Blume–Capel model on the hcp lattice, with J₁, J₁′, J₂, J₄, h and D

The infinite hcp lattice consists of the integer points (x, y, z) with x − y ≡ 0 mod 3 for even z and x − y ≡ 1 mod 3 for odd z, with metric R² = x² + xy + y² + 2z². Each site has a spin S = 0 or ±1, and H = Σ J SᵢSⱼ + Σ D Sᵢ² − Σ h Sᵢ, counting each pair once, with couplings labelled by symmetry class.

class | R² | example | pairs per site
1 | 3 | (0,0,0) to (1,1,0), Δz = 0 | 3
1′ | 3 | (0,0,0) to (1,0,1), Δz = ±1 | 3
2 | 6 | (0,0,0) to (0,2,1) | 3
4 | 9 | (0,0,0) to (2,1,1), Δz = ±1 | 6

Bound the ground-state energy per site, E₀, for (J₁, J₁′, J₂, J₄, h, D) = (4, 1, −1, 1, 33, 1), (20, 14, 2, 1, 183, 14) and (5, −2, 2, 2, 54, 18).

With spatial averages M = ⟨S⟩, Q = ⟨S²⟩ and C = ⟨SᵢSⱼ⟩, the energy per site is E = 3J₁C₁ + 3J₁′C₁′ + 3J₂C₂ + 6J₄C₄ − hM + DQ. An inequality that holds in every state of a small cluster can be averaged over all the cluster's symmetry images. That makes it a linear constraint on these moments in any configuration, periodic or not. Below, a, b, c, … are the values on a cluster's sites, in order, and brackets give the classes of their pairs. Each step adds a constraint that the last optimum violates, and minimizes E again. The steps were picked from a wider search, with the final certificate known.

For (4, 1, −1, 1, 33, 1), E = −33M + Q + 12C₁ + 3C₁′ − 3C₂ + 6C₄. Term by term, E ≥ −57 at the moments (M, Q, C₁, C₁′, C₂, C₄) = (1, 0, −1, −1, 1, −1).
On the site a (0,0,0), the integer N = a has ⟨N⟩ = M and ⟨N²⟩ = Q, so N(N−1) ≥ 0 gives L₁ = −M + Q ≥ 0. It was −1 at the last optimum; now linear programming gives E ≥ −56 at (1, 1, −1, −1, 1, −1).
On (0,0,0), (1,1,0) [in class 1], (a+b−1)(a+b−2) ≥ 0 gives L₂ = 1 − 3M + Q + C₁ ≥ 0. It was −2; now E ≥ −34 at (1/3, 1, −1, −1, 1, −1).
On (0,0,0), (2,1,1) [in class 4], (a+b)(a+b−1) ≥ 0 gives L₃ = −M + Q + C₄ ≥ 0. It was −1/3; now E ≥ −32 at (1/3, 1, −1, −1, 1, −2/3).
On the sites of L₂, (a+b)(a+b−1) ≥ 0 gives L₄ = −M + Q + C₁ ≥ 0. It was −1/3; now E ≥ −61/2 at (1/2, 1, −1/2, −1, 1, −1/2).
On (0,0,0), (1,0,1) [in class 1′], (a+b)(a+b−1) ≥ 0 gives L₅ = −M + Q + C₁′ ≥ 0. It was −1/2; now E ≥ −29 at (1/2, 1, −1/2, −1/2, 1, −1/2).
On the sites of L₂, −a − b + ab ≥ −1 in all 3² states, so L₆ = 1 − 2M + C₁ ≥ 0. It was −1/2; now E ≥ −23 at (1, 1, 1, 0, 1, 0).
On the sites of L₃, −a − b + ab ≥ −1 in all 3² states, so L₇ = 1 − 2M + C₄ ≥ 0. It was −1, but (0, 1, −1, −1, 1, −1) still reaches −23.
On the rhombus a (0,0,0), b (1,1,0), c (0,−1,1), d (1,0,1) [ab, cd in class 1; ac, ad, bd in 1′; bc in 4], N = a+b+c+d has ⟨N⟩ = 4M and ⟨N²⟩ = 4Q + 4C₁ + 6C₁′ + 2C₄, so (N−1)(N−2) ≥ 0 gives L₈ = 1 − 6M + 2Q + 2C₁ + 3C₁′ + C₄ ≥ 0. It was −3; now E ≥ −20 at (0, 1, −1, 0, 1, −1).
On (0,0,0), (1,1,0), (0,2,1) [ab in 1; bc in 1′; ac in 2], ab − ac − bc ≥ −1 in all 3³ states, so L₉ = 1 + C₁ − C₁′ − C₂ ≥ 0. It was −1; now E ≥ −37/2 at (1/2, 1, 0, 0, 1, 0).
The certificate is E + 37/2 = (15/2)L₆ + (9/2)L₇ + (3/2)L₈ + (3/2)L₉ + 2(1 − Q) + (3/2)(1 − C₂), in which no term is negative. From above, a search of periodic cells suggests S = −1 at (0,0,0), (0,2,1); otherwise S = +1, with periods (0,0,2), (2,2,0), (−2,4,0) (8-site cell). Per cell SᵢSⱼ sums to 0 over 24, 0 over 24, 24 over 24 and 0 over 48 pairs, which matches the optimum, so E₀ = −37/2.
Relative to the ordering energy (a uniformly random configuration’s energy minus this one’s), 2/3 + 37/2 = 115/6, the gap went 201%, 196%, 81%, 70%, 63%, 55%, 23%, 23%, 7.8%, 0, and dropping one constraint reopens it to 13% (L₆), 18% (L₇), 23% (L₈) or 7.8% (L₉). The simpler choice of S = −1 where 2x + 3z ≡ 1 mod 6; otherwise S = +1 (6-site cell) has moments (2/3, 1, 1/3, 1/3, 1/3, 1/3), so the certificate's nonzero terms are L₈ = 1, L₉ = 2/3 and 1 − C₂ = 2/3, and it lies (3/2)·1 + (3/2)·(2/3) + (3/2)·(2/3) = 7/2 above the lower bound.

For (20, 14, 2, 1, 183, 14), E = −183M + 14Q + 60C₁ + 42C₁′ + 6C₂ + 6C₄. With L₁ to L₉, E ≥ −109 at (1, 1, 1, 0, −1, 1).
On the sites of L₅, −a − b + ab ≥ −1 in all 3² states, so L₁₀ = 1 − 2M + C₁′ ≥ 0. It was −1; now E ≥ −677/8 at (5/8, 5/8, 1/4, 1/4, −1, 1/4).
On the octahedron a (2,−1,0), b (0,0,0), c (1,1,0), d (1,0,1), e (2,1,1), f (0,2,1), add these lines, whose means follow the arrows:
  −5(a + b + e + f) − 10(c + d) → −40M
  2(c² + d²) → 4Q
  2(ac + bc + de + df) + ab + ef → 10C₁
  4cd + 2(ad + bd + ce + cf) → 12C₁′
  ae + bf → 2C₂
  af + be → 2C₄
Over 3⁶ states the least sum is −14, so L₁₁ = 7 − 20M + 2Q + 5C₁ + 6C₁′ + C₂ + C₄ ≥ 0. It was −9/4; now E ≥ −74 at (0, 1, −1, −2/3, −1, 1).
On the regular tetrahedron a (2,−1,0), b (0,0,0), c (1,1,0), d (1,0,1) [ab, ac, bc in 1; ad, bd, cd in 1′], N = a+b+c+d has ⟨N⟩ = 4M and ⟨N²⟩ = 4Q + 6C₁ + 6C₁′, so (N−1)(N−2) ≥ 0 gives L₁₂ = 1 − 6M + 2Q + 3C₁ + 3C₁′ ≥ 0. It was −2; now E ≥ −143/2 at (1/2, 1, 0, 0, 0, 1).
The certificate is E + 143/2 = (51/2)L₆ + (3/2)L₁₀ + 6L₁₁ + (3/2)L₁₂ + (1 − Q). Take S = −1 at (0,0,0), (0,2,1); otherwise S = +1, with periods (0,0,2), (2,2,0), (−2,4,0) (8-site cell). Per cell SᵢSⱼ sums to 0 over 24, 0 over 24, 24 over 24 and 0 over 48 pairs, and the moments are (1/2, 1, 0, 0, 1, 0), so E₀ = −143/2.
Relative to the ordering energy, 28/3 + 143/2 = 485/6, the gap went 46%, 16%, 3.1%, 0, and dropping one constraint reopens it to 15% (L₆), 0.37% (L₁₀), 16% (L₁₁) or 3.1% (L₁₂). The simpler choice of S = −1 where 2x + 3z ≡ 1 mod 6; otherwise S = +1 (6-site cell) has moments (2/3, 1, 1/3, 1/3, 1/3, 1/3), so the certificate's nonzero term is L₁₂ = 1, and it lies (3/2)·1 = 3/2 above the lower bound.

For (5, −2, 2, 2, 54, 18), E = −54M + 18Q + 15C₁ − 6C₁′ + 6C₂ + 12C₄. With L₁ to L₁₂, E ≥ −30 at (1/2, 1/2, 0, 1, −1, 0).
On (0,0,0), (−1,2,0), (2,1,1) [ab in 1; ac, bc in 4], (a+b+c−1)(a+b+c−2) ≥ 0 gives L₁₃ = 2 − 9M + 3Q + 2C₁ + 4C₄ ≥ 0. It was −1; now E ≥ −27 at (2/3, 2/3, 1/3, 1, −1, 1/3).
On (0,0,0), (1,1,0), (1,0,1) [ab in 1; ac, bc in 1′], (a+b−c)(a+b−c−1) ≥ 0 gives L₁₄ = −M + 3Q + 2C₁ − 4C₁′ ≥ 0. It was −2; now E ≥ −159/7 at (13/21, 13/21, 8/21, 1/2, −1, 5/21).
On the rectangle a (2,−1,0), b (0,0,0), c (2,1,1), d (0,2,1) [ab, cd in 1; ac, bd in 2; ad, bc in 4], N = a+b+c+d has ⟨N⟩ = 4M and ⟨N²⟩ = 4Q + 4C₁ + 4C₂ + 4C₄, so (N−2)(N−3) ≥ 0 gives L₁₅ = 3 − 10M + 2Q + 2C₁ + 2C₂ + 2C₄ ≥ 0. It was −19/7; now E ≥ −15 at (2/3, 2/3, 1/3, 1/2, 1/2, 1/3).
On a (0,0,0), b (1,1,0), c (−1,2,0), d (1,0,1), e (0,2,1) [ab, ac, bc, de in 1; ad, bd, be, ce in 1′; ae, cd in 2], N = a+b+c−d−e has ⟨N⟩ = M and ⟨N²⟩ = 5Q + 8C₁ − 8C₁′ − 4C₂, so N(N−1) ≥ 0 gives L₁₆ = −M + 5Q + 8C₁ − 8C₁′ − 4C₂ ≥ 0. It was −2/3; now E ≥ −117/8 at (5/8, 5/8, 3/8, 1/2, 3/8, 1/4).
On the tetrahedron a (0,0,0), b (0,3,0), c (1,0,1), d (−1,1,1) [cd in 1; ac, ad in 1′; bc, bd in 4; ab in a further class 4′, with R² = 9], N = b+c+d−a has ⟨N⟩ = 2M and ⟨N²⟩ = 4Q + 2C₁ − 4C₁′ + 4C₄ − 2C₄′, so (N−1)(N−2) ≥ 0 gives 1 − 3M + 2Q + C₁ − 2C₁′ + 2C₄ − C₄′ ≥ 0. On the tetrahedron a (2,−1,0), b (0,0,0), c (3,0,0), d (0,2,1) [ab, ac in 1; bd in 2; ad, cd in 4; bc in 4′], N = a+b+c+d has ⟨N⟩ = 4M and ⟨N²⟩ = 4Q + 4C₁ + 2C₂ + 4C₄ + 2C₄′, so (N−2)(N−3) ≥ 0 gives 3 − 10M + 2Q + 2C₁ + C₂ + 2C₄ + C₄′ ≥ 0. Adding these two cancels C₄′ and leaves L₁₇ = 4 − 13M + 4Q + 3C₁ − 2C₁′ + C₂ + 4C₄ ≥ 0. It was −1/8; now E ≥ −102/7 at (4/7, 4/7, 2/7, 3/7, 2/7, 3/14).
The certificate is E + 102/7 = (93/28)L₁ + (9/14)L₁₃ + (3/14)L₁₄ + (27/7)L₁₅ + (15/28)L₁₆ + (3/7)L₁₇. Take S = 0 where 2x − 4y + 7z ≡ 0, 1, 2, 3, 6, 11 mod 14; otherwise S = +1 (14-site cell). Per cell SᵢSⱼ sums to 12 over 42, 18 over 42, 12 over 42 and 18 over 84 pairs, which matches the optimum, so E₀ = −102/7.
Relative to the ordering energy, 12 + 102/7 = 186/7, the gap went 58%, 47%, 31%, 1.6%, 0.20%, 0, and dropping one constraint reopens it to 1.6% (L₁), 1.1% (L₁₃), 0.48% (L₁₄), 16% (L₁₅), 1.6% (L₁₆) or 0.20% (L₁₇). As C₄ = 3/14 − (27/28)L₁ + (4/7)L₁₃ + (5/14)L₁₄ − (1/14)L₁₅ − (3/28)L₁₆ − (2/7)L₁₇, any configuration within ε of E₀ has 3/14 − (2/3)ε ≤ C₄ ≤ 3/14 + (5/3)ε.

The searches whose results were kept took 0.9 s.